Quantum free energy of a curved valley at T = 1

With ħ and Boltzmann's constant 1, H = (p_x² + p_y²)/2 + V on the whole plane, and V = x² + (1/2)y² + (1/4)(x² − y)². Bound F = −T ln Z, where Z = tr e^(−H/T).

Bounds are rounded outwards (lower ones down, upper ones up), and the gaps between them come from the printed numbers, unless stated otherwise.

Expanded, V = (1/4)x⁴ − (1/2)x²y + x² + (3/4)y².

Take a Gaussian state centred at (0, 1/5) with covariances [2/5, 0; 0, 4/5] in position and [9/7, 0; 0, 8/7] in momentum. By Wick, ⟨x⁴⟩ = 12/25, ⟨x²y⟩ = 2/25, ⟨x²⟩ = 2/5 and ⟨y²⟩ = 21/25, so ⟨H⟩ = 17/14 + 3/25 − 1/25 + 2/5 + 63/100 = 1627/700. The covariances' product has eigenvalues (n + ½)² = 18/35, 32/35, and those Bose occupations give the entropy S = Σ[(n + 1)ln(n + 1) − n ln n] ≈ 1.4761. Any state has ⟨H⟩ − TS ≥ F (Gibbs–Bogoliubov), so F ≤ 0.8482.

Oscillator states |n,m⟩ of frequencies 9/5 and 6/5 about (0, 1/5) have ⟨H⟩ ≈ 0.11574n² + 1.5157n + 1.2250m + 1.4004, whose lowest values are 1.400, 2.625, 3.032, 3.850, 4.257, 4.895. By Peierls's inequality their Boltzmann factors sum to at most Z, so all those with n, m ≤ 17 together give F ≤ 0.8455.

From below, V = (7/6)x² + (1/2)y² − (1/6)y − 1/36 + P with P = (1/4)(x² − y − 1/3)² ≥ 0. Dropping P lowers every level, and leaves a harmonic well with floor −1/24 at (0, 1/6) and ω² = 1, 7/3. The floor plus Σ T ln(2 sinh(ω/2T)), about −0.04167 + 0.04132 + 0.51905, gives F ≥ 0.5187.

Golden–Thompson, tr e^(A+B) ≤ tr e^A e^B, puts F above its classical value: Z ≤ (T/2π) ∫e^(−V/T). The first factor is 0.15915, and interval arithmetic puts the integral at most 3.334, so F ≥ 0.6337.

Jensen's inequality for paths about their centroid (Feynman–Hibbs) smears V with variance 1/(12T) = 1/12 into (1/4)x⁴ − (1/2)x²y + (9/8)x² + (3/4)y² − (1/24)y + 29/192. The same formula then bounds Z from below, with an integral of at least 2.7543, so F ≤ 0.8248.

Another split, picked for its gap in a larger basis, is V = (3/2)x² + (1/2)y² − (1/2)y − 1/4 + P with P = (1/4)(x² − y − 1)². Now keep P, and let Π project on the harmonic well's states of few quanta. The levels of ΠHΠ bound F from above. Replacing P by the smaller PΠ(ΠPΠ)⁻¹ΠP (Bazley–Fox) bounds it from below, and changes only finitely many harmonic levels, so the rest sum exactly. Gaps are relative to the estimated mean energy above V's minimum, Δ ≈ 2.27.
quanta | states | F ≥ | F ≤ | gap/Δ | time
1 | 3 | 0.717 | 1.052 | 15% | <0.01 s
2 | 6 | 0.770 | 0.906 | 6.0% | <0.01 s
4 | 15 | 0.811 | 0.835 | 1.1% | <0.01 s
6 | 28 | 0.8182 | 0.8222 | 0.18% | <0.01 s
8 | 45 | 0.81946 | 0.82012 | 0.029% | <0.01 s
12 | 91 | 0.819696 | 0.819714 | 0.00079% | 0.02 s
16 | 153 | 0.8197022 | 0.8197028 | 2.6×10⁻⁵% | 0.05 s
With 15 states the first levels lie in [1.3837, 1.3840], [2.596, 2.600], [3.011, 3.018], [3.80, 3.84], [4.20, 4.24], [4.82, 4.86]. With the first split, 45 states would leave an unrounded gap of 0.036% of Δ.

These are the bounds on F over a range of temperatures, with each simple method's parameters chosen anew.
T | harmonic: F ≥ | classical: F ≥ | 153 states | Gaussian: F ≤ | Peierls: F ≤ | Hibbs: F ≤
2 | −1.878 | −1.401 | [−1.293, −1.291] | −1.217 | −1.221 | −1.290
1 | 0.518 | 0.633 | [0.819, 0.820] | 0.849 | 0.846 | 0.825
1/2 | 1.125 | 0.992 | [1.318, 1.319] | 1.329 | 1.330 | 1.346
1/4 | 1.221 | 0.837 | [1.381, 1.382] | 1.390 | 1.388 | 1.538